Local energies of the spin-1 XXZ chain with biquadratic exchange

Each site n ∈ ℤ has a spin Sₙ of length 1 (ħ = 1), and

H = Σₙ [SˣₙSˣₙ₊₁ + SʸₙSʸₙ₊₁ + 0.5 [SᶻₙSᶻₙ₊₁ + (Sₙ·Sₙ₊₁)²]].

Bound the ground-state energy per site, e, by Barta's inequality with Jastrow functions.

Bounds are rounded outwards (lower ones down, upper ones up). Gaps come from the printed bounds.

No pattern of turns by π about z, repeating every one or two sites, makes all off-diagonal elements negative. So replace each by minus its size, which gives an energy e′ ≤ e. The gaps below include e − e′. The ground state is then nonnegative, so for any ψ > 0, e′ is an average of the local energy Hψ/ψ per site over configurations, and at least its minimum. For spins of length s and z component m, put ψ = φ Π √binomial(2s, s + m). A step from m to m ± 1 then contributes s ∓ m in place of a square root. In patterns, +, 0 and − are m = 1, 0 and −1.

For φ = 1 the local energy is 1 on the repeated pattern +, 0.5 on 0, −0.5 on +0, −1 on +−, −2/3 on +0− and −0.75 on +0+−, and a search of all patterns finds nothing lower than −1.

For φ = Πₙ u^((Sᶻₙ)²), lowering Sᶻₙ and raising Sᶻₙ₊₁ multiplies φ by u^(−2Sᶻₙ + 2Sᶻₙ₊₁ + 2); lowering Sᶻₙ twice and raising Sᶻₙ₊₁ twice, by 1 (with the values before the move).

pattern | local energy | at u = 3/2
+ | 1 | 1.0000
0 | 1 − 0.5u² | −0.1250
+0 | −0.5 | −0.5000
+− | −u⁻² | −0.4444
+0− | −1/3 − (1/3)u⁻² | −0.4815
+0+− | −0.25 − 0.5u⁻² | −0.4722

Each piece of the local energy depends on at most two consecutive spins, so a configuration is a path through overlapping words, and the lowest is a cycle. The table shows a few, including the lowest from a search of them all, the pattern +0, so e ≥ −0.5. In units of 1/72, the pieces that depend on a word's last spin and on none later add up to 72 on ++, −36 on +0, −32 on +−, −36 on 0+, −9 on 00, −36 on 0−, −32 on −+, −36 on −0, 72 on −−. Each is at least −36.

A matrix-product state of bond dimension 32 gives e ≤ −0.194. Each row below optimizes one factor for every product of z components of its type and of even degree. The factors printed above were simplified, so a row of the same type can do better. A gap is the distance to −0.194 as a fraction of that bound's depth below the infinite-temperature energy of 2/3.

products | factors | e ≥ | gap | some lowest patterns | time
one site | 1 | −0.5 | 36% | +0, +− | 0.01 s
pairs, distance ≤ 1 | 2 | −0.5 | 36% | +0, +−, +0−0 | 0.01 s
pairs, distance ≤ 2 | 3 | −0.5 | 36% | +0, +−, 0− | 0.01 s
pairs, distance ≤ 3 | 4 | −0.5 | 36% | +0, +−, 0− | 0.04 s
pairs, distance ≤ 4 | 5 | −0.5 | 36% | +0, +−, 0− | 0.3 s
degree ≤ 4, distance ≤ 2 | 8 | −0.346 | 18% | 0, ++−−, +00− | 0.03 s
degree ≤ 4, distance ≤ 3 | 17 | −0.334 | 16% | 0, +−, +0− | 0.2 s

So local energies and that state give −0.334 ≤ e ≤ −0.194. The lower bound comes from the optimized factors of the row “degree ≤ 4, distance ≤ 3”, by a separate certificate that is not printed. For comparison, locally translation-invariant density matrices on five spins give e ≥ −0.220 (0.4 s), a gap of 0.026, which is 5.4 times narrower than the 0.140 of local energies. Altogether, with those density matrices, −0.220 ≤ e ≤ −0.194.